Gap at charge neutrality of a Dirac cone in a square superlattice with plane group p4

In the infinite plane, H = σ·p + U + mσz with p = −i∇ and

U = 0.5 C₁ − 0.3 C₂
m = 0.5
C₁ = cos x + cos y
C₂ = cos(2x − y) + cos(x + 2y)

The coordinates are the phases of the reciprocal basis vectors b₁ and b₂, the second anticlockwise of the first, and energies are in units of ħ|b₁| times the cone's velocity. Reciprocal vectors G = (h, j) have integer entries, and |G|² = h² + j². Number the bands in order as …, −1, 1, …, continuing from the bare cones. Bound Δ = min E₁(k) − max E₋₁(k).

Bounds, including those on ‖W‖ and |k| below, are rounded outwards (lower ones down, upper ones up). Percentages and bounds on Δ come from the printed numbers.

Subdivision bounds the two entries of W = U + mσz: −0.46 ≤ 0.5 + 0.5 C₁ − 0.3 C₂ ≤ 1.46 and −1.46 ≤ −0.5 + 0.5 C₁ − 0.3 C₂ ≤ 0.46. So ‖W‖ ≤ 1.46.

H has no lowest level, so a truncated matrix A gives no bound by itself. In the window |E| < 0.48, and for |k| ≤ 0.708, an omitted wave keeps a margin d = |G| − 0.708 − 1.46 − 0.48. If every d is positive, the omitted block of H − E has an inverse between ±1/d, even while W is being switched on. So by the Schur complement, with N states kept, bands −1 and 1 lie between levels N/2 and N/2 + 1 of A − R and the same levels of A + R, where R = Σ W|p⟩⟨p|W/d over the omitted states. A bound counts only if it falls inside the window. Where a coarse search puts the edges:

states | least d | E₋₁ at Γ, in A | certified | E₁ at Γ, in A | certified
18 | (√4 − 0.708) − 1.94 ≈ −0.65 | −0.2921 | no bound | 0.2921 | no bound
42 | (√8 − 0.708) − 1.94 ≈ 0.18 | −0.2858 | [−0.34, −0.18] | 0.2858 | [0.18, 0.34]
90 | (√16 − 0.708) − 1.94 ≈ 1.35 | −0.27945 | [−0.27983, −0.27906] | 0.27945 | [0.27906, 0.27983]
162 | (√26 − 0.708) − 1.94 ≈ 2.45 | −0.27935 | [−0.27937, −0.27933] | 0.27935 | [0.27933, 0.27937]

In A, E₋₁ is too low with 18, 42 or 90 states, and E₁ is too high with 18, 42 or 90 states. The lattice's symmetries, with the spin turned to match, leave 1/4 of the zone, a triangle with corners Γ = (0, 0), M = (1/2, 1/2) and M′ = (1/2, −1/2).

k | bare cones | E₋₁ | E₁
Γ | 0, 0 | [−0.280, −0.279] | [0.279, 0.280]
(1/2, 0) | −0.50, 0.50 | [−0.373, −0.372] | [0.372, 0.373]
M | −0.71, 0.71 | [−0.412, −0.410] | [0.410, 0.412]

A is affine in k. On a triangle, the top Ritz value of A + R in the centre's states up to band −1 is convex, and so greatest at a corner. Six triangles give E₋₁ ≤ −0.250:

corners | top Ritz value there
Γ, (1/4, 0), (1/4, −1/4) | −0.250, −0.309, −0.328
Γ, (1/4, 1/4), (1/4, 0) | −0.250, −0.328, −0.309
(1/4, −1/4), (1/2, 0), M′ | −0.336, −0.333, −0.380
(1/4, 0), (1/4, 1/4), (1/2, 0) | −0.312, −0.325, −0.357
(1/4, 0), (1/2, 0), (1/4, −1/4) | −0.312, −0.357, −0.325
(1/4, 1/4), M, (1/2, 0) | −0.336, −0.380, −0.333

For E₁, add to A − R a large multiple of the projector on the centre's states up to band −1. By its rank, the least eigenvalue is still at most the level that bounds E₁. That is concave, and so least at a corner. Six triangles give E₁ ≥ 0.250:

corners | least eigenvalue there
Γ, (1/4, 0), (1/4, −1/4) | 0.250, 0.309, 0.327
Γ, (1/4, 1/4), (1/4, 0) | 0.250, 0.327, 0.309
(1/4, −1/4), (1/2, 0), M′ | 0.336, 0.332, 0.379
(1/4, 0), (1/4, 1/4), (1/2, 0) | 0.312, 0.324, 0.357
(1/4, 0), (1/2, 0), (1/4, −1/4) | 0.312, 0.357, 0.324
(1/4, 1/4), M, (1/2, 0) | 0.336, 0.379, 0.332

Conversely, E₋₁ ≥ −0.27937 at Γ and E₁ ≤ 0.27937 there too, so Δ ≤ 0.55874. The slack is the distance to that, as a share of its size. Now bisect the worst cell repeatedly, each half keeping its parent's bound if that is better.

triangles | max E₋₁ ≤ | min E₁ ≥ | Δ ≥ | slack | time
6 + 6 | −0.250 | 0.250 | 0.500 | 11% | 0.5 s
24 + 24 | −0.27926 | 0.27926 | 0.55852 | 0.039% | 2.2 s

So 0.55852 ≤ Δ ≤ 0.55874. Discarding the cells whose bounds rule them out puts the maximum within 0.016 of Γ and the minimum within 0.016 of Γ, up to symmetry.